Choosing moments to bound the energy of 1,4-dihydropyrazine in the Pariser–Parr–Pople model

The molecule is C₄H₆N₂, with the SMILES C1=CNC=CN1. Its six heavy atoms, numbered in that order, have one π orbital each, and the six bonds are 1–2–3–4–5–6 and 1–6. The Hamiltonian is H = −t Σ hᵢⱼ + Σ εᵢnᵢ + U Σ nᵢ↑nᵢ↓ + Σ Vᵢⱼ(nᵢ − zᵢ)(nⱼ − zⱼ), where hᵢⱼ = Σσ (c†ᵢσ cⱼσ + h.c.) hops along a bond. Here t = 2.4 eV and U = 11.13 eV. The site energy εᵢ is −10 eV on nitrogens 3 and 6, and 0 elsewhere. The core charge zᵢ is 2 on atoms 3 and 6, and 1 elsewhere. The geometry is idealized as flat, with bonds of 1.4 Å and regular rings. The last sum has each pair of atoms once. At r Å apart, Vᵢⱼ is the Mataga–Nishimoto form U/(1 + Ur/14.4) rounded to 0.01 eV, which at the shortest distances gives 5.35 eV at 1.40 Å, 3.87 eV at 2.425 Å and 3.52 eV at 2.80 Å.

E₀ is the lowest energy of this finite lattice model with eight π electrons. Which of 11 families of constraints raise a lower bound on it most cheaply?

Bounds are rounded outwards (lower ones down, upper ones up). Unless stated otherwise, gaps and percentages come from the printed numbers.

The Hückel levels are −11.295, −10.868, −2.400, −1.105, 2.400 and 3.268 eV, so eight free electrons close a shell below a gap of 3.505 eV, at a total of −51.34 eV. With the interaction, the best determinant found, which breaks spin symmetry with |n↑ − n↓| up to 0.56, gives E₀ ≤ −25.2667 eV, and a numerical eigenvector of spin 0 over 225 determinants gives E₀ ≤ −26.3493 eV. Their difference, 1.0826 eV, serves as the correlation energy.

A ground state makes the matrix ⟨A†B⟩ positive semidefinite for A, B in any list of operators, and has ⟨A†(Σnᵢ − 8)⟩ = 0, so the least ⟨H⟩ under these conditions is a lower bound. The first list has 1, cᵢσ, nᵢ, nᵢ↑nᵢ↓, cᵢ↑cᵢ↓, the spins Sᵢ and their adjoints. Averaging over spin rotations and the four permutations of the atoms that preserve H leaves 42 unknown moments, and the bound is −30.3666 eV. No state has the optimal moments found. They make atom 1 empty, single and double with probabilities p₀ = 0.000, p₁ = 0.918 and p₂ = 0.082, for which Cauchy–Schwarz limits √(⟨h₁₂⟩² + ⟨h₁₆⟩²) to √(8p₁)(√p₀ + √p₂) = 0.78, yet they have √(1.836² + 0.524²) = 1.91.

At atom 1 the equations of motion are
  [c₁↑, H] = −2.4c₂↑ − 2.4c₆↑ + 11.13n₁↓c₁↑ + φc₁↑,
  [n₁↓c₁↑, H] = 11.13n₁↓c₁↑ + φn₁↓c₁↑ − 2.4(n₁↓c₂↑ − S⁻₁c₂↓ + c†₂↓c₁↑c₁↓) − 2.4(n₁↓c₆↑ − S⁻₁c₆↓ + c†₆↓c₁↑c₁↓),
where φ = 5.35(n₂ − 1) + 5.35(n₆ − 2) + 3.87(n₃ − 2) + 3.87(n₅ − 1) + … is the potential of the other atoms.
They suggest some of these 11 candidates, each taken together with adjoints, spin-rotated images and i ↔ j:
- Hubbard operators: nᵢ↓cᵢ↑ on the 6 atoms
- bond hops: c†ᵢσ cⱼσ′ on the 6 bonds
- spin-dressed electrons: Sᶻᵢcⱼ↑ + S⁻ᵢcⱼ↓ on the 6 bonds
- charge-dressed electrons: nᵢcⱼ↑ on the 6 bonds
- pair-dressed holes: c†ⱼ↓cᵢ↑cᵢ↓ on the 6 bonds
- spin-3/2 operators: S⁺ᵢcⱼ↓ on the 6 bonds
- spin twists: Sᵢ×Sⱼ on the 6 bonds
- distant spin dressings: Sᶻᵢcₖ↑ + S⁻ᵢcₖ↓ on the 6 pairs i, k two bonds apart
- distant pair dressings: c†ₖ↓cᵢ↑cᵢ↓ on the 6 pairs i, k two bonds apart
- three-site density matrices: ρ ⪰ 0 on the 6 connected triples
- four-site density matrices: ρ ⪰ 0 on the 6 connected sets of four

Each round tries every candidate left. The table gives the share of the remaining gap that it closes, and in brackets the moments that it adds. Of those that close at least 2% and a third of the round's largest share, the best per added moment is kept. A row ends when its family is kept. We stop after six rounds. Figures for sets whose bounds aren't printed use unrounded values.

candidate | round 1 | round 2 | round 3 | round 4 | round 5 | round 6
Hubbard operators | 60% (14)
bond hops | 79% (43) | 55% (40) | 15% (35) | 13% (30) | 17% (25) | 4% (25)
spin-dressed electrons | 0% (35) | 34% (42) | 61% (61)
charge-dressed electrons | 51% (35) | 64% (42)
pair-dressed holes | 53% (32) | 8% (41) | 47% (61) | 40% (79) | 37% (60)
spin-3/2 operators | 0% (28) | 0% (24) | 0% (22) | 0.3% (12) | 0% (12) | 0% (12)
spin twists | 0% (6) | 0% (6) | 0% (6) | 0% (6) | 0% (4) | 0% (4)
distant spin dressings | 0% (35) | 18% (39) | 37% (64) | 20% (74) | 30% (71) | 35% (84)
distant pair dressings | 11% (32) | 22% (41) | 32% (66) | 14% (79) | 21% (68) | 26% (83)
three-site density matrices | 77% (120) | 61% (110) | 51% (92) | 37% (73)
four-site density matrices | 95% (1268) | 97% (1254) | 97% (1217) | 97% (1167) | 95% (1094) | 95% (1051)

round | added | moments | largest block | seconds for the kept set | E₀ ≥ | gap/correlation energy
1 | Hubbard operators | 56 | 4 | 0.1 | −27.9485 | 148%
2 | charge-dressed electrons | 98 | 7 | 0.1 | −26.9203 | 53%
3 | spin-dressed electrons | 159 | 10 | 0.2 | −26.5742 | 21%
4 | three-site density matrices | 232 | 10 | 0.3 | −26.4913 | 13%
5 | pair-dressed holes | 292 | 13 | 0.6 | −26.4385 | 8.2%
6 | distant spin dressings | 376 | 16 | 1.0 | −26.4072 | 5.3%

The spin-dressed electrons work together with the Hubbard operators: they raise the bound by under 0.001 eV in round 1, but by 0.547 eV in round 2. Once the charge-dressed electrons are in, the gain from bond hops falls from 0.878 eV to 0.083 eV. Leaving one family out of the final set multiplies its gap by 1.66 (Hubbard operators), 5.0 (charge-dressed electrons), 2.2 (spin-dressed electrons), 1.61 (three-site density matrices), 1.71 (pair-dressed holes) and 1.54 (distant spin dressings).

Here are some uncertified moments of the optima found, beside the symmetry-averaged trial state's. Spin correlations are left out where the energy needn't fix them yet.

moment | round 1 | round 2 | round 6 | trial state
⟨n₁⟩ | 1.149 | 1.124 | 1.095 | 1.089
⟨n₃⟩ | 1.703 | 1.751 | 1.810 | 1.822
⟨n₁↑n₁↓⟩ | 0.214 | 0.198 | 0.193 | 0.189
⟨n₃↑n₃↓⟩ | 0.706 | 0.755 | 0.814 | 0.826
⟨h₁₂⟩ | 1.415 | 1.406 | 1.529 | 1.555
⟨h₁₆⟩ | 0.714 | 0.666 | 0.566 | 0.548
⟨S₁·S₂⟩ | – | – | −0.458 | −0.470
⟨S₁·S₆⟩ | – | – | −0.021 | −0.017

The mean occupations per one-electron orbital, each rounded on its own, are:

level | round 1 | round 2 | round 6 | trial state
−11.295 | 1.948 | 1.974 | 1.994 | 1.998
−10.868 | 1.907 | 1.926 | 1.935 | 1.939
−2.400 | 1.980 | 1.935 | 1.899 | 1.884
−1.105 | 1.589 | 1.605 | 1.781 | 1.821
2.400 | 0.410 | 0.418 | 0.202 | 0.176
3.268 | 0.167 | 0.143 | 0.189 | 0.181

With the multipliers checked in interval arithmetic, the families kept give −26.4072 ≤ E₀ ≤ −26.3493 eV.